A donor in an oblate valley and a magnetic field

The masses along x, y and z are 1, 1 and 0.5. In effective atomic units H = ½(p_x + A_x)² + ½(p_y + A_y)² + p_z² − 1/r, with A = 1.5(−y, x, 0) for a field B = 3. Enclose E, the lowest level with L_z = m = 0 and even parity under z → −z, in the 3D continuum.

Bounds are rounded outwards (lower ones down, upper ones up). Gaps and percentages come from the printed numbers.

Without the attraction the spectrum starts at E₀ = 1.5, the lowest Landau level.

Lowering every inverse mass to 1 and dropping the harmonic term leaves a Coulomb level with n = 1, so E ≥ −1/(2·1·1²) ≥ −0.5000. From above, the trial function e^(−λr) with nℓ = 1s has ⟨H⟩ = (2/3)λ² − λ + 2.25/λ², and λ = 1.6 gives E ≤ 0.9856.

To prove E ≥ ε, show that H − ε has no negative eigenvalue. For a share t of the kinetic energy, write H − ε = [t(p² + λ²)/2 − 1/r] + W. The bracket is diagonal in the Sturmians, which are Coulomb functions with the common exponent λ and ⟨1/r⟩ = 1. Its entries are tλn − 1, with n = radial nodes + ℓ + 1, so only the first few are negative. W is a sum of squares ‖Xψ‖². Projecting each Xψ on a few Sturmians can only lower it, and leaves a finite matrix (Bazley–Fox).

Take t = 1, λ = 0.72 and ε = −0.2593, so that W = 1.125(x² + y²) + 0.5p_z² + 0.0001. Drop the last term, which is positive. Let c₁ to c₈ be ψ's coefficients on (nℓ) = 1s, 2s, 3s, 3d, 4s, 4d, 5s, 5d. The bracket is nonnegative on all others, and on these it gives
  −0.28c₁² + 0.44c₂² + 1.16c₃² + 1.16c₄² + 1.88c₅² + 1.88c₆² + 2.6c₇² + 2.6c₈².
Projected on n ≤ 3, the term in x² + y² adds
  6.028(c₁ − (3√2/2)c₂ + √3 c₃ − (√6/2)c₄ − (1/2)c₅ + (1/2)c₆)²
  + 15.07(c₂ − √6 c₃ + (2√3/5)c₄ + (3√2/2)c₅ − (9√2/10)c₆ − (√10/5)c₇ + (√7/5)c₈)².
The term in p_z² adds
  0.1080(c₁ + (√2/3)c₂ − (√3/3)c₃ − (2√6/3)c₄ − (1/3)c₅ − (2/3)c₆)²
  + 0.1200(c₂ − (√2/2)c₅ − √2 c₆)².
The sum has the diagonal 5.86, 42.8, 110, 17.7, 71.3, 28.1, 8.63, 6.82. Eliminating c₈ down to c₁ gives the pivots 6.82, 4.90, 8.62, 6.49, 7.16, 3.58, 2.73, 0.0033. With no negative pivots, E ≥ −0.2593.

Now every square is projected on n ≤ N + 1 and ℓ ≤ max ℓ + 1. The upper bound is Rayleigh–Ritz's on n ≤ N, with its own λ, and both are checked in interval arithmetic.
N | max ℓ | functions | λ | t | lower | upper | gap/binding | seconds, given λ
1 | 0 | 1 | 2.2 | 0.29 | 0.31 | 0.99 | 0.71 | 0.07
2 | 1 | 2 | 2.6 | 0.22 | 0.39 | 0.86 | 0.49 | 0.06
3 | 2 | 4 | 2.4 | 0.22 | 0.494 | 0.597 | 0.11 | 0.05
5 | 4 | 9 | 2.4 | 0.22 | 0.5258 | 0.550 | 0.025 | 0.06
7 | 6 | 16 | 3 | 0.16 | 0.5323 | 0.5387 | 0.0066 | 0.05
10 | 9 | 30 | 3 | 0.16 | 0.53462 | 0.53633 | 0.0018 | 0.07
14 | 13 | 56 | 4 | 0.1 | 0.53533 | 0.535650 | 3.3e-4 | 0.06
20 | 17 | 108 | 5 | 0.068 | 0.535516 | 0.5355906 | 7.7e-5 | 0.08
28 | 21 | 198 | 6 | 0.049 | 0.535563 | 0.5355848 | 2.3e-5 | 0.1
40 | 27 | 378 | 8 | 0.028 | 0.5355785 | 0.5355841 | 5.8e-6 | 0.3
55 | 35 | 684 | 10 | 0.018 | 0.5355822 | 0.5355840 | 1.9e-6 | 1
The binding energy obeys 0.9644160 ≤ E₀ − E ≤ 0.9644178, and relative gaps use its lower end. The earlier lower bounds fall short of the best upper one by 107% (heaviest mass) and 82% (the worked projection).

At N = 28 and ε = 0.535563, W = 0.4755|p_x − ip_y − 1.5i(x − iy)|² + 0.055125(x² + y²) + 0.9755p_z² + 0.008937. Without the term in |p_x − ip_y − 1.5i(x − iy)|², the bound is −0.6; without x² + y², the bound is 0.506; without p_z², the bound is −0.6.

Keeping only the lowest angular momenta, at N = 28 and the same λ, with t searched afresh:
max ℓ | its weight in ψ at N = 55 (uncertified) | lower | upper
0 | 0.8816 | 0.466 | 0.83
2 | 0.1020 | 0.525 | 0.585
4 | 0.0136 | 0.5335 | 0.547
6 | 0.0023 | 0.53513 | 0.5383
8 | 4.4e-4 | 0.53546 | 0.53632

The best Ritz function's moments (uncertified), with the first trial's in brackets, are ⟨1/r⟩ ≈ 1.31 (1.60), ⟨x² + y²⟩ ≈ 0.530 (0.781), ⟨z²⟩ ≈ 1.08 (0.391), ⟨p_x² + p_y²⟩ ≈ 1.94 (1.71) and ⟨p_z²⟩ ≈ 0.282 (0.853).

Other levels, bounded the same way:
sector | level | lower | upper | level − E ≥ | ≤
m = 0, odd in z | 1 | 1.3040 | 1.3052 | 0.7684 | 0.7697
m = −1, even in z | 1 | 0.88922 | 0.88923 | 0.35363 | 0.35365
m = −1, odd in z | 1 | 1.3249 | 1.3293 | 0.7893 | 0.7938

The sector's lowest level of H + gp_z² is concave in g, and its slope is the mean ⟨p_z²⟩. So the chords between lower bounds at ±g and E ≤ 0.5355840 enclose that mean.
g | lower at g | lower at −g | mean ≥ | ≤
0.3 | 0.6087265 | 0.4335956 | 0.243 | 0.340
0.03 | 0.5439115 | 0.5269775 | 0.2775 | 0.2869
0.003 | 0.5364273 | 0.5347344 | 0.2811 | 0.2832